Laser alignment of 3,5-difluoroaniline at 2 GW/cm²

Treat 3,5-difluoroaniline (SMILES Nc1cc(F)cc(F)c1) as a rigid rotor with polarizabilities 13.2, 15.69 and 7.02 Å³ along its principal axes of inertia a, b and c (B3LYP/def2-SVPD), in a linearly polarized, nonresonant laser. With no angular momentum about the polarization, a state is a function of the polarization's direction n = (x, y, z) in that frame. In GHz, with L = −i n×∇ on the unit sphere, rounded rotational constants, a coupling of 0.3163 per Å³·GW/cm² and an isotropic shift dropped,

H = 1.795 L_x² + 1.743 L_y² + 0.8849 L_z² − 3.91x² − 5.48y².

Ignoring nuclear spin, bound the ground level E, the distance δ to the lowest level that is odd under n → −n, and the alignment ⟨y²⟩. All claims are about this model, not about experiment.

Bounds, including derived ones, are rounded outwards (lower ones down, upper ones up). Percentages come from the printed numbers.

Write X = x², Y = y² and Z = z², so that X + Y + Z = 1. Since ‖(iL_x − w·yz)ψ‖² ≥ 0, L_x² ≥ w(Z − Y) − w²YZ for any real w, and cyclically for the other axes. The choices w = (−0.976, 0.572, 0.586) give

1.795 L_x² ≥ −1.75192(Z − Y) − 1.70987392YZ,
1.743 L_y² ≥ 0.996996(X − Z) − 0.570281712ZX,
0.8849 L_z² ≥ 0.5185514(Y − X) − 0.3038711204XY,

so H ≥ U ≈ −3.4316X − 3.2095Y − 2.7489Z − 1.7099YZ − 0.5703ZX − 0.3039XY. A quadratic on a triangle is lowest at a corner, or at a stationary point of an edge or of the inside. The corners give −3.4316, −3.2095 and −2.7489, and the stationary points −3.4377 at (0, 0.635, 0.365) and −3.4371 at (0.865, 0.135, 0). Hence E ≥ −3.438, where the potential alone gives −5.48.

The table shows what each square is worth, with the other w's optimized again. If the w's add to zero, U is the local energy of the exponential of a quadratic form, as in Barta's method. Slack is the distance to the best upper bound below, −3.32662196, relative to the zero-point energy 2.15.

choice | bound | slack
all three free | −3.438 | 5.2%
sum zero: (−0.997, 0.5073, 0.4897) | −3.460 | 6.2%
without 1.795 L_x² | −4.067 | 34%
without 1.743 L_y² | −3.685 | 17%
without 0.8849 L_z² | −3.603 | 13%

From above, a constant has energy −9.39/3, so E ≤ −3.130, too high by 9.1% of the zero-point energy. To converge, keep the spherical harmonics of one parity up to degree J (Ritz's upper bound), and among the rest replace the potential by −5.48. That lowers H and leaves only degree J + 2 coupled, while higher degrees lie above 0.8849(J + 4)(J + 5) − 5.48.

J (even, odd) | E | odd level | δ | time
0, 1 | [−3.40, −3.13] | [−1.473, −1.390] | [1.65, 2.01] | 10 ms
2, 3 | [−3.32670, −3.32581] | [−1.46183, −1.46169] | [1.8639, 1.8651] | 10 ms
4, 5 | [−3.32662249, −3.32662196] | [−1.461815910, −1.461815866] | [1.86480, 1.86481] | 10 ms

This passes the three squares at J = 0. Without the laser δ would be 2.6279, so it is now 0.71 of that. E is concave in the coefficient 5.48 of −y², with slope −⟨y²⟩. It is at least −3.306422 at 5.43 and −3.346895 at 5.53, and at most −3.326621 midway. So (−3.306422 + 3.326621)/0.05 ≤ ⟨y²⟩ ≤ (−3.326621 + 3.346895)/0.05, and the b axis of 3,5-difluoroaniline has 0.4039 ≤ ⟨y²⟩ ≤ 0.4055. The last Ritz state has means (0.331, 0.405, 0.264) for (X, Y, Z), uncertified.

Gaps and ratios use the printed bounds unless stated. Intermediate decimals and uncertified values are each rounded from full precision.